The head of the 1 ← 0 band of ¹¹⁸Sn⁷⁸Se

For the ¹Σ⁺ state of ¹¹⁸Sn⁷⁸Se, let ρ = r/(2.343 Å) > 0 be the scaled bond length and z = 1 − 1/ρ. At rotational quantum number J, in cm⁻¹,

H_J = 0.06546(−d²/dρ² + J(J + 1)/ρ²) + V, V = 422900z² − 500000z³ − 654000z⁴ − 1138000z⁵ + 30000000z⁶.

The constant B = 0.06546 belongs to the reduced mass 46.914 u. V was fitted to CCSD(T)/def2-TZVPP energies from 2.13 to 2.66 Å (rms error 2 cm⁻¹ about its unrounded minimum) and made to keep a single well outside that range; the rounded numbers define H_J.

Its eigenvalues are E(v, J), v = 0, 1, …. The R branch has lines R(J) = E(1, J + 1) − E(0, J). Find a J at which they stop rising and turn back, and prove it. All claims are about this model, not about experiment.

Bounds, including derived ones, are rounded outwards (lower ones down, upper ones up). Widths come from the rounded bounds, not all of which are printed.

An uncertified grid solution has rotational constants B₀ = 0.0653755 and B₁ = 0.0652057. With m = J + 1 the lines are then near 331.27 + 0.1305812m − 0.0001698m², highest at J ≈ 383.51. The centrifugal term −4Dm³, with D = 0.06546²/422900 = 1.01×10⁻⁸, moves this to 341.6, and the grid's own lines peak at J = 328. A proof needs opposite signs for

R(328) − R(327) = E(1, 329) − E(1, 328) − E(0, 328) + E(0, 327),
R(329) − R(328) = E(1, 330) − E(1, 329) − E(0, 329) + E(0, 328).

Upper bounds alone decide neither. Sharp lower bounds up to v = 1 need a rough one on v = 2. Sturm's theorem gives V ≥ 323000(z + 0.0038)² − 21 on z < 1. This Kratzer potential has the exact levels 323000·1.0038²·(1 − g/n²) − 21, with g = 323000/0.06546 = 4934311.03 and n = v + ½ + √(g + (J + ½)²). Hence E(2, 327) ≥ 7611 (n = 2247.843466), E(2, 328) ≥ 7652.3 (n = 2247.989541), E(2, 329) ≥ 7693.8 (n = 2248.136052) and E(2, 330) ≥ 7735.3 (n = 2248.282999).

At J = 329, the 2 functions ρ^(2476.1 + k) exp(−2430ρ), k = 0, 1, have Ritz values θ = 7143.893, 7456.338, rounded up. The residuals (H − θᵢ)φᵢ of the Ritz vectors have the Gram matrix

G ≈ [13.15, −1.549; −1.549, 51.70].

The distances to 7693.8 are d = 549.9, 237.5. Lehmann's lower bounds are the eigenvalues of the matrix form of Temple's formula,

θᵢδᵢⱼ − Gᵢⱼ/√(dᵢdⱼ) ≈ [7143.868, 0.004; 0.004, 7456.119],

namely E(0, 329) ≥ 7143.868 and E(1, 329) ≥ 7456.119.

The table's first two rows take their upper bounds from ρ^2476.1 to ρ^2477.1, times exp(−2430ρ), and each later row adds one power at either end. Widths of enclosures are relative to 2B = 0.13092, the spacing of lines near the band's origin. Bounds that are not printed are kept to 7 decimals. Lehmann's times leave out optimizing the Kratzer potential and the exponents.

lower bounds | width of E(0, 329) | width of E(1, 329) | R(328) − R(327) | R(329) − R(328) | time
Kratzer | 12400% | 34700% | [−62, 62] | [−62, 62] | 200 ms
Lehmann, 2 functions | 19% | 167% | [−0.25, 0.25] | [−0.25, 0.26] | 20 ms
Lehmann, 4 functions | 0.031% | 165% | [−0.22, 0.22] | [−0.22, 0.22] | 30 ms
Lehmann, 6 functions | 0.0045% | 0.071% | [0.00018, 0.00038] | [−0.00030, −0.00009] | 30 ms
Lehmann, 8 functions | 7.6×10⁻⁵% | 0.0015% | [0.0002766, 0.0002804] | [−0.0001975, −0.0001930] | 40 ms
Lehmann, 10 functions | 7.6×10⁻⁵% | 0.00015% | [0.0002783, 0.0002788] | [−0.0001954, −0.0001948] | 40 ms

Both signs are first decided with 6 functions. The last row gives

J | E(0, J) | E(1, J + 1) | R(J)
327 | [7060.8711130, 7060.8711131] | [7414.8363479, 7414.8363480] | [353.9652348, 353.9652350]
328 | [7102.3159976, 7102.3159977] | [7456.2815110, 7456.2815112] | [353.9655133, 353.9655136]
329 | [7143.8783445, 7143.8783446] | [7497.8436628, 7497.8436630] | [353.9653182, 353.9653185]

So the R branch of ¹¹⁸Sn⁷⁸Se turns back at J = 328, about 22.7 cm⁻¹ above the band's origin. The rigid estimate 383.51 is 56 lines too late, and the corrected one, 341.6, is 14 lines too late.

Gaps and ratios use the printed bounds unless stated. Intermediate decimals and uncertified values are each rounded from full precision, but the formula for the lines and both estimates of J use the printed constants.